Is there a gap in a qubit chain with the moves 010 ↔ 100 and 011 ↔ 101 ↔ 110?

Each site of an infinite chain has the states |0⟩, |1⟩, and H = Σhᵢ, where hᵢ acts on 3 consecutive sites as P₁ + P₂ + P₃, with orthogonal projectors on
P₁: |010⟩ − 2|100⟩
P₂: 2|011⟩ − |101⟩ − |110⟩
P₃: |111⟩
Bound Δ, the infimum of the positive spectrum over all finite defects and domain walls between zero-energy states.

All bounds are rounded outwards (lower ones down, upper ones up). The percentage width comes from the printed bounds, as does the percentage after “at least”, which is rounded down.

The moves conserve the count N(1). Up to period 3, the repeating pattern on which no term acts is 0.

Upper bounds. H maps a finite defect in such patterns only to other shapes and positions of it, and any positive level among these is at least Δ (z is the Bloch phase per step, tried at ±1). A search of hundreds of defects for low levels gave this example:
- …000 1 000… only hops, in steps of 1. On it 5H = 5 − 2z − 2z⁻¹. At z = 1 this is 1/5.

On 4 sites, h₁+h₂ splits the strings on which it acts into connected classes:
0010 0100 1000: [[1,−2,0], [−2,5,−2], [0,−2,4]]/5, eigenvalues 0, 3/5, 7/5
0011 0101 0110 1001 1010 1100: [[20,−10,−10,0,0,0], [−10,11,5,−12,0,0], [−10,5,25,0,−10,−10], [0,−12,0,24,0,0], [0,0,−10,0,11,−7], [0,0,−10,0,−7,29]]/30, characteristic polynomial x²(30x² − 50x + 19)(30x² − 70x + 39), eigenvalues 0 (×2), (25 − √55)/30, (35 − √55)/30, (25 + √55)/30, (35 + √55)/30
0111 1011 1101 1110: [[10,−2,−2,0], [−2,5,−1,−2], [−2,−1,2,1], [0,−2,1,7]]/6, characteristic polynomial 36x⁴ − 144x³ + 185x² − 82x + 9, eigenvalues 0.162, 0.602, 1.40, 1.84
1111: 2

On 5 sites, h₁+h₂+h₃ has these classes:
00010 00100 01000 10000: [[1,−2,0,0], [−2,5,−2,0], [0,−2,5,−2], [0,0,−2,4]]/5, characteristic polynomial x(x − 1)(25x² − 50x + 17), eigenvalues 0, (5 − 2√2)/5, 1, (5 + 2√2)/5
the 10 strings connected to 00011: eigenvalues 0, 0.0110, 0.474, 0.607, 0.683, …
the 10 strings connected to 00111: eigenvalues 0.0706, 0.232, 0.662, 0.869, …
01111 10111 11011 11101 11110: [[16,−2,−2,0,0], [−2,11,−1,−2,0], [−2,−1,6,−1,−2], [0,−2,−1,8,1], [0,0,−2,1,13]]/6, characteristic polynomial 54x⁵ − 486x⁴ + 1674x³ − 2738x² + 2106x − 603, eigenvalues 0.733, 1.22, 1.92, 2.28, …
11111: 3

Lower bounds. Let εₘ be the least nonzero level of m consecutive terms with open ends. Terms more than 2 apart commute, so their products are ≥ 0, and ‖h‖ ≤ 1. Squaring the block and adding its translates, as Knabe did, then gives Δ ≥ (mεₘ − 2²)/(m − 2), which no length below makes positive. More flexibly, a semidefinite program makes Σᵢⱼhᵢhⱼ/(m − |i − j|) − γΣhᵢ/m + Y⊗1 − 1⊗Y ≥ 0 on the block, where Y acts on the excited states of m − 1 terms, within each class of strings that they connect. Over all translates Y cancels and only distant products are missing, so H² ≥ γH and Δ ≥ γ.
m | largest matrix | εₘ ≥ | in the class of | unknowns in Y | γ | seconds
3 | 10 | 0.0110 | 00011 | 24 | fails (≈ −0.53) | 0.04
4 | 20 | 0.0137 | 000011 | 122 | 0.19985 | 0.1
5 | 35 | 0.0142 | 0000011 | 467 | 0.199999 | 0.2
6 | 70 | 0.0143 | 00000011 | – | not run | 0.03
7 | 126 | 0.0143 | 000000011 | – | not run | 0.06
8 | 252 | 0.0143 | 0000000011 | – | not run | 0.1

What mattered at m = 5. Each version of that inequality is limited by a worst block state (uncertified), whose products at distance 0, 1, … add up to about the best γ, in units of its energy. With Y = 0 it has 1, 10, 46, 4, 39% of its energy on successive terms, whereas Y forces equal shares.
version | % of its energy in the leading parts of h | products by distance | γ
Y = 0 | P₁: 50, P₂: 50 | 1.000, −0.219, −1.340, 0.006, 0.0004 | none
no products beyond distance 2 | P₂: 38, P₁: 35, P₃: 27 | 1.000, −0.482, −0.400 | 0.118
full | P₁: 100 | 1.000, −0.800, ≈0, ≈0, ≈0 | 0.199999

So 0.199999 ≤ Δ ≤ 1/5, a width of under 0.001% of the upper bound. The level ε₈ ≤ 0.0144, with ≈0, <1, <1, 2, 12, 46, 4, 36% of its energy on successive terms, lies at least 92% below Δ: the ends put it inside the bulk gap.